Moments of a positive wave function for a quartic-plus-sextic potential on the line

(a) A particle on the line has H = −d²/dx² + V with V = x⁶/4 − 2x⁴ (ħ²/2m = 1). E₀ is its lowest energy. Enclose E₀ by the method of Handy and Bessis, with no trial state.
(b) E₀ is its lowest energy among odd states. The rest is as in (a).

Bounds are rounded outwards (lower ones down, upper ones up). Gaps and percentages come from the rounded numbers as printed.

(a) The ground state has no node, so work among even states. By symmetry all formulas are written for x > 0.

The lowest eigenfunction ψ is positive, so μₙ = (x²ⁿ e^(x² − x⁴/8), ψ) are moments of a positive measure; set μ₀ = 1. Moving H onto the test function gives Eμₙ = (H(x²ⁿ e^(x² − x⁴/8)), ψ), which fixes each next moment.

Eμ₀ = −2μ₀ − 5μ₁/2 gives μ₁ = (−2E − 4)/5. Now μ₁ ≥ 0, that is E ≤ −2.

Eμ₁ = −2μ₀ − 10μ₁ − μ₂/2 gives μ₂ = (4E² + 48E + 60)/5. By Cauchy–Schwarz, μ₀μ₂ − μ₁² ≥ 0, that is 4E² + 56E + 71 ≥ 0. Its real zeros are near −12.5902 and −1.41. It is negative on [−12.59, −2], so E₀ < −12.59.

Eμ₂ = −12μ₁ − 18μ₂ + 3μ₃/2 gives μ₃ = (8E³ + 240E² + 1800E + 2064)/15. By Cauchy–Schwarz, μ₁μ₃ − μ₂² ≥ 0, that is −4E⁴ − 104E³ − 807E² − 1788E − 1191 ≥ 0. Its real zeros are near −12.9454, −10.0, −1.65 and −1.40. It is negative for E ≤ −12.95, so E₀ > −12.95.

So −12.95 ≤ E₀ ≤ −12.59, a gap of 5.9% of the zero-point energy (6.12). Numerically (uncertified) E₀ ≈ −12.842. On the same scale the lower bound misses it by 1.8%, and the upper bounds −2.00 and −12.59 by 177% and 4.1%.

(b) Writing ψ = xf(|x|) makes f a radial function in 3 dimensions, with ∇²f = f″ + 2f′/x and weight x². Below, x stands for |x|.

The lowest eigenfunction f is positive, so μₙ = (x²ⁿ e^(x² − x⁴/8), f) are moments of a positive measure; set μ₀ = 1. Moving H onto the test function gives Eμₙ = (H(x²ⁿ e^(x² − x⁴/8)), f), which fixes each next moment.

Eμ₀ = −6μ₀ − 3μ₁/2 gives μ₁ = (−2E − 12)/3. Now μ₁ ≥ 0, that is E ≤ −6.

Eμ₁ = −6μ₀ − 14μ₁ + μ₂/2 gives μ₂ = (−4E² − 80E − 300)/3. By Cauchy–Schwarz, μ₀μ₂ − μ₁² ≥ 0, that is −4E² − 72E − 261 ≥ 0. Its real zeros are near −12.9686 and −5.03. It is negative for E ≤ −12.97, so E₀ > −12.97.

Eμ₂ = −20μ₁ − 22μ₂ + 5μ₃/2 gives μ₃ = (−8E³ − 336E² − 4200E − 13680)/15. By Cauchy–Schwarz, μ₁μ₃ − μ₂² ≥ 0, that is −4E⁴ − 152E³ − 1973E² − 10140E − 17865 ≥ 0. Its real zeros are near −15.8, −12.7198, −5.05 and −4.39. It is negative on [−12.71, −6], so E₀ < −12.71.

So −12.970 ≤ E₀ ≤ −12.710, a gap of 4.2% of the height above the bottom of the well (6.12). Numerically (uncertified) E₀ ≈ −12.8421. On the same scale the lower bound misses it by 2.1%, and the upper bounds −6.000 and −12.710 by 112% and 2.2%.